A moment bootstrap for the two-orbital Kanamori model on the honeycomb lattice at n = 5/3

Spin-½ electrons move on an infinite two-dimensional lattice with sites A and B in each cell. Each site i also has a second orbital, labelled i′. Each cell's bonds, with the far end's cell offset in brackets, are A–B, B–A(1,0), B–A(0,1). Each site has three bonds.

  H = Σ_bonds [−t T_ij − t′ T_i′j′] + Σ_sites [U d_i + U₂ d_i′ + ε′ n_i′ + U′ n_i n_i′ − J_H(2 S_i·S_i′ + (1/2) n_i n_i′ − P_ii′)],

with T_ij = Σ_σ (c†_iσ c_jσ + h.c.), n_i = n_i↑ + n_i↓, d_i = n_i↑ n_i↓, S_i the spin at i and P_ij = c†_i↑ c†_i↓ c_j↓ c_j↑ + h.c. Here t = 1, t′ = 0.2, U = 4, U₂ = 4, ε′ = 2, U′ = 2 and J_H = 1. There are n = 5/3 electrons per site, or 10/3 per cell, and e is the ground-state energy per site. Which families of operators raise the lower bound on e most?

Bounds on e are rounded outwards (lower ones down, upper ones up). Gaps and percentages come from the rounded bounds.

For any operators O_a, the matrix ⟨O_a† O_b⟩ is positive semidefinite. The expectation values (moments) of a ground state averaged over the symmetries of H obey this. So the least energy of all symmetric moments that do, and that have the given density, is a lower bound, which a sum of squares certifies. Sites are named by position, so B10 is site B of cell (1,0). The equations of motion
  [c↑(A11), H] = −[c↑(B01) + c↑(B10) + c↑(B11)] + 4 n↓(A11) c↑(A11) + 1.5 n(A11′) c↑(A11) − (S(A11′)·σ c(A11))↑ + c†↓(A11) c↓(A11′) c↑(A11′),
  [c↑(A11′), H] = −0.2 [c↑(B01′) + c↑(B10′) + c↑(B11′)] + 2 c↑(A11′) + 4 n↓(A11′) c↑(A11′) + 1.5 n(A11) c↑(A11′) − (S(A11)·σ c(A11′))↑ + c†↓(A11′) c↓(A11) c↑(A11)
suggest which O to try, with σ the Pauli matrices.

Positive density matrices on single bonds, kept throughout, give e ≥ −0.1908. At that optimum the amplitudes g = ⟨c†_i↑ c_j↑⟩ around the unprimed orbital of a site have Σg² = 3 × 0.4614² ≈ 0.639, above Pauli's limit ⟨n↑⟩(1 − ⟨n↑⟩) = 0.500 × 0.500 ≈ 0.250. Operators are taken from windows: those of radius 0 and 1, counted in bonds, around the sites A00 B00 hold 2 and 6 sites. Taking as O every c_i and c†_i in the largest window gives 0.3175. That optimum has Σg² = 3 × 0.2887² ≈ 0.250. The orbital is empty, spin up, spin down or doubly occupied with probabilities 0.0566, 0.4434, 0.4434 and 0.0566, for which Cauchy–Schwarz allows 0.4434(√0.0566 + √0.0566)² ≈ 0.100, so no state has these moments. Adding all on-site c†cc gives 0.8930.

Upper bounds come from trial states. Uncorrelated sites, filled at random so as to minimize just the on-site terms, have energy 2. A Hartree–Fock state in a tripled cell (local spins up to 0.49 per orbital, a net spin of 0.17 per site, orbital occupations that differ by up to 0.91 on equivalent sites) gives e ≤ 1.3463. Separate strips holding 5/6 of the bonds, in matrix-product states of bond dimension 120, give e ≤ 1.3463. A gap is the distance from a lower bound to 1.3463, relative to the energy 2 − 1.3463 = 0.6537 gained over the uncorrelated sites.

Each round now tries every remaining family and keeps the best. One-site operators fill the window of radius 1, and the others that of radius 0, which has 1 bond. Here a pair i, j is a bond; ñ_i = n_i − 1; b_iσ = (2n_i,−σ − 1)c_iσ. Adjoints and all spin components are included, and an index may be primed. A ground state also has ⟨[H, O]⟩ = 0, which is tried for number-conserving O of low degree whose equation needs no new moments. Each entry is the rise of the rounded lower bound, in percent of the distance 0.4533 from 0.8930 to the upper bound, and 0 stands for anything under 0.05.
family | new moments at first | round 1 | round 2 | round 3 | round 4 | round 5 | round 6
{n_i, n_i², S_i S_i′, c†_i c_i′, S_i, c†_i c_j} | 144 | 0.7 | 0.1 | 0.1 | 0 | 0 | 0
{c_i c_i, c_i c_j} | 37 | 0.3 | 0 | 0 | 0 | 0 | 0
ñ_i c_j | 78 | 3.3 | 1.5 | 0.9 | kept | kept | kept
S_i c_j | 94 | 4.4 | kept | kept | kept | kept | kept
c†_i c_j c_j | 78 | 0.7 | 0.5 | 0.1 | 0.2 | 0.1 | 0.4
S_i S_j | 0 | 0 | 0 | 0 | 0 | 0 | 0
ñ_i ñ_j | 0 | 0 | 0 | 0 | 0 | 0 | 0
{c†_i b_j, b†_i b_j} | 0 | 0 | 0 | 0 | 0 | 0 | 0
S_i b_j | 94 | 3.9 | 2.9 | kept | kept | kept | kept
ñ_i b_j | 78 | 1.8 | 0.3 | 0.3 | 0.4 | kept | kept
⟨[H, O]⟩ = 0 | 0 | 0 | 0.5 | 0.2 | 0.3 | 0.3 | kept
Once S_i c_j is in, the gain from ⟨[H, O]⟩ = 0 grows from 0% to 0.5%. Most of what ñ_i b_j offered in round 1 is also supplied by S_i c_j.

In the ladder each row adds to those above it. The last columns are some uncertified means at one optimum. Sums and limits use their unrounded values.
added | moments | largest matrix | seconds for this solve alone | lower bound | gap | d_i | n_i n_i′ | S_i·S_i′ | n_i′ | T_ij | Σg² | its Cauchy–Schwarz limit
bonds only | 512 | 36 | 0.9 | −0.1908 | 235% | 0.170 | 0.625 | 0.059 | 0.667 | 1.846 | 0.639 | 0.225
c_i | 521 | 36 | 1 | 0.3175 | 157% | 0.057 | 0.643 | 0.126 | 0.667 | 1.155 | 0.250 | 0.100
on-site c†cc | 686 | 60 | 2 | 0.8930 | 69% | 0.152 | 0.584 | 0.099 | 0.616 | 0.928 | 0.161 | 0.187
S_i c_j | 780 | 68 | 2 | 0.9129 | 66% | 0.147 | 0.584 | 0.099 | 0.621 | 0.920 | 0.159 | 0.185
S_i b_j | 866 | 76 | 2 | 0.9260 | 64% | 0.163 | 0.569 | 0.095 | 0.602 | 0.919 | 0.158 | 0.190
ñ_i c_j | 944 | 84 | 3 | 0.9303 | 64% | 0.165 | 0.569 | 0.095 | 0.600 | 0.920 | 0.159 | 0.191
ñ_i b_j | 1014 | 92 | 3 | 0.9320 | 63% | 0.166 | 0.568 | 0.095 | 0.599 | 0.920 | 0.159 | 0.191
⟨[H, O]⟩ = 0 | 1014 | 92 | 2 | 0.9333 | 63% | 0.164 | 0.567 | 0.097 | 0.601 | 0.914 | 0.156 | 0.190
c†_i c_j c_j | 1092 | 100 | 3 | 0.9353 | 63% | 0.169 | 0.566 | 0.097 | 0.600 | 0.923 | 0.160 | 0.195
all the others at once | 1403 | 100 | 5 | 0.9353 | 63% | 0.169 | 0.567 | 0.097 | 0.600 | 0.924 | 0.160 | 0.195
A spin with three neighbours has Σ_j S_i·S_j ≥ −1.25. In the row 'c_i', the unprimed orbital of a site holds a spin with probability 0.887, which allows −1.109, yet the sum is −1.708. The later rows respect this to 0.01 on that orbital.

From the bound 0.9353 after round 6, leaving out c_i costs 0.4303; on-site c†cc costs 0.3185; S_i c_j costs 0.0145; ñ_i c_j costs 0.0063; S_i b_j costs 0.0062; ⟨[H, O]⟩ = 0 costs 0.0029; c†_i c_j c_j costs 0.0020; ñ_i b_j costs 0.0015.

The gap 0.4110 of the best bound splits among the terms of H by the difference of their uncertified means:
term | coefficient per site | mean in the bound | in the best trial state | part of the gap
d_i | 4 | 0.16890 | 0.11333 | −0.2223
d_i′ | 4 | 0.00501 | 0.00181 | −0.0128
n_i n_i′ | 1.5 | 0.56661 | 0.64031 | 0.1106
S_i·S_i′ | −2 | 0.09664 | 0.11426 | −0.0352
P_ii′ | 1 | −0.03228 | 0.00000 | 0.0323
n_i′ | 2 | 0.60040 | 0.66667 | 0.1325
T_ij | −1.5 | 0.92353 | 0.73179 | 0.2876
T_i′j′ | −0.3 | 0.66696 | 0.27320 | 0.1181
These approximate parts add up to 0.4108.

Result: 0.9353 ≤ e ≤ 1.3463, a gap of 63%.